A one-dimensional cluster ABCD with contact forces

The real line holds one particle A of mass 2, one particle B of mass 1, one particle C of mass 4 and a fixed centre D. H = Σpᵢ²/2mᵢ + Σgᵢⱼδ(xᵢ − xⱼ) over six pairs (ħ = 1), where g(AB) = −4, g(AC) = 2, g(AD) = −1, g(BC) = −3, g(BD) = −1 and g(CD) = −3. Is ABCD stable, and where is the bottom E of its spectrum?

Decimal bounds, including those on the margin of stability, are rounded outwards (lower ones down, upper ones up). Percentages come from the printed bounds.

A pair of reduced mass μ has the cusp exp(−κ|x|), with κ = −μg: κ(AB) = 4 × 2/3 = 8/3, κ(AC) = −2 × 4/3 = −8/3, κ(AD) = 1 × 2 = 2, κ(BC) = 3 × 4/5 = 12/5, κ(BD) = 1 × 1 = 1 and κ(CD) = 3 × 4 = 12. So AB is bound at −½ × 8/3 × 4 = −16/3, AD is bound at −½ × 2 × 1 = −1, BC is bound at −½ × 12/5 × 3 = −18/5, BD is bound at −½ × 1 × 1 = −1/2 and CD is bound at −½ × 12 × 3 = −18.

Share each particle's kinetic energy equally among its attractive pairs (two for A, three for B, two for C), which then have reduced masses μ(AB) = 12/7, μ(AD) = 4, μ(BC) = 24/11, μ(BD) = 3 and μ(CD) = 8. Dropping the AC repulsion leaves E ≥ −Σμg²/2 = −9707/154 ≥ −63.0325.

Barta: E is at least the least Hψ/ψ of any positive ψ. The product ψ of the six cusps cancels every δ, and decays in each gap at the rate a = Σκ of the pairs spanning it. With vᵢ = −∂ᵢ ln ψ/mᵢ, the twelve orderings up to reflection have
ordering | a | v | Hψ/ψ = −Σ½mv² | probability, rounded to sum to 1
ABCD | 2, 41/15, 15 | −1, −11/15, −46/15, 0 | −1807/90 | 0.2219
ABDC | 2, 41/15, 176/15 | −1, −11/15, 0, 44/15 | −1663/90 | 0.2837
ACBD | 2, 286/15, 15 | −1, −64/15, 61/15, 0 | −4111/90 | 0.0318
ACDB | 2, 286/15, 91/15 | −1, −64/15, 0, 91/15 | −5023/90 | 0.0787
ADBC | 2, 13, 176/15 | −1, 0, 19/15, 44/15 | −1711/90 | 0.0596
ADCB | 2, 13, 91/15 | −1, 0, 26/15, 91/15 | −2287/90 | 0.1154
BACD | 91/15, 41/15, 15 | −91/15, 5/3, −46/15, 0 | −3599/90 | 0.0732
BADC | 91/15, 41/15, 176/15 | −91/15, 5/3, 0, 44/15 | −691/18 | 0.0935
BCAD | 91/15, 13, 15 | −91/15, −26/15, −1, 0 | −2287/90 | 0.0154
BDAC | 91/15, 286/15, 176/15 | −91/15, 0, 11/3, 44/15 | −883/18 | 0.0134
CABD | 176/15, 286/15, 15 | −44/15, −11/3, 61/15, 0 | −3503/90 | 0.0054
CBAD | 176/15, 13, 15 | −44/15, −19/15, −1, 0 | −1711/90 | 0.0080
The least value, in ACDB, proves E ≥ −5023/90 ≥ −55.8112. The probabilities go as 1/Πa, and averaging with their unrounded values gives E ≤ −27.5345.

The v need not be a gradient. Squaring ∂ᵢ + mᵢvᵢ proves E ≥ −max Σ½mv² whenever the separation speeds of two neighbours, before and after their exchange, add up to at least −2g: 8 for AB, −4 for AC, 2 for AD, 6 for BC, 2 for BD and 6 for CD. The centre D keeps v = 0. The optimum rounds to this, with v reversed and negated in mirror images.
ordering | v | Σ½mv²
ABCD | −3.94, −2.39, −2.6, 0 | 31.89965
ABDC | −2.86, −1.06, 0, 3.4 | 31.8614
ACBD | −0.6, −3.77, 2.44, 0 | 31.7626
ACDB | −0.52, −3.3, 0, 4.44 | 31.9072
ADBC | −1.11, 0, 0.94, 3.88 | 31.7827
ADCB | −0.78, 0, 2.7, 5.76 | 31.7772
BACD | −4.75, 1.7, −2.97, 0 | 31.81305
BADC | −4.8, 1.4, 0, 3.03 | 31.8418
BCAD | −6.82, −1.89, −1.22, 0 | 31.8888
BDAC | −4.64, 0, 3.4, 2.18 | 31.8296
CABD | −2.77, −3.6, 2.64, 0 | 31.7906
CBAD | −3.72, −2.65, −0.89, 0 | 31.98015
In ACDB, for instance, AC has −2.78 − 1.22 = −4 with CADB, CD has 3.3 + 2.7 = 6 with ADCB and DB has 4.44 − 2.44 = 2 with ACBD. Hence E ≥ −31.98015.

For an upper bound, let the rate in a gap depend freely on the two groups that it separates: a = 3.6 for A–BCD, 5.4 for B–ACD, 12.8 for C–ABD, 16.1 for D–ABC, 4.7 for AB–CD, 18.4 for AC–BD and 14.4 for AD–BC.
ordering | probability | v | Σ½mv² | contacts Σga
ABCD | 0.1479 | −1.8, −1.1, −2.85, 0 | 20.09 | −14.4 − 14.1 − 48.3 = −76.8
ABDC | 0.1861 | −1.8, −1.1, 0, 3.2 | 24.33 | −14.4 − 4.7 − 38.4 = −57.5
ACBD | 0.0378 | −1.8, −3.7, 2.3, 0 | 33.27 | 7.2 − 55.2 − 16.1 = −64.1
ACDB | 0.1127 | −1.8, −3.7, 0, 5.4 | 45.20 | 7.2 − 55.2 − 5.4 = −53.4
ADBC | 0.0607 | −1.8, 0, 1.6, 3.2 | 25.00 | −3.6 − 14.4 − 38.4 = −56.4
ADCB | 0.1440 | −1.8, 0, 2.25, 5.4 | 27.95 | −3.6 − 43.2 − 16.2 = −63
BACD | 0.0986 | −5.4, 0.35, −2.85, 0 | 30.95 | −21.6 + 9.4 − 48.3 = −60.5
BADC | 0.1241 | −5.4, 0.35, 0, 3.2 | 35.18 | −21.6 − 4.7 − 38.4 = −64.7
BCAD | 0.0322 | −5.4, −2.25, −0.85, 0 | 25.43 | −16.2 + 28.8 − 16.1 = −3.5
BDAC | 0.0317 | −5.4, 0, 2.8, 3.2 | 42.90 | −5.4 − 18.4 + 25.6 = 1.8
CABD | 0.0106 | −3.2, −2.8, 2.3, 0 | 30.97 | 25.6 − 73.6 − 16.1 = −64.1
CBAD | 0.0136 | −3.2, −1.6, −0.85, 0 | 22.48 | −38.4 − 57.6 − 16.1 = −112.1
The unrounded entries give E ≤ −29.6307, and sums of 3, 8 and 24 such functions give −29.8857, −30.0709 and −30.2029 (0.71 s).

Against E ≤ −30.2029, relative gaps are 109% for shared kinetic energy, 85% for Barta and 5.4% for the unrounded v, whose bound is −31.8404 (20 ms). Dropping the AC repulsion lowers that to −35.865. Uncertified, the optimum's multipliers (and the trial state) give probability 0.133 (0.168) to ABDC, 0.148 (0.151) to ADCB and 0.172 (0.135) to ACDB, the trial state's three likeliest orderings, while ⟨δ⟩ is 3.12 (2.88) for AB, 0.88 (1.81) for AC, 1.34 (2.43) for AD, 3.68 (3.40) for BC, 3.52 (3.34) for BD and 12.35 (12.10) for CD.

The same bound on the fragments gives thresholds of at least −24.9505 for A + BCD, −70/3 for AB + CD, at least −18.0001 for B + ACD, at least −9.5201 for D + ABC, at least −8.5672 for C + ABD, −23/5 for AD + BC and −1/2 for AC + BD. So ABCD is stable, by at least 5.2524, or about 17% of |E|.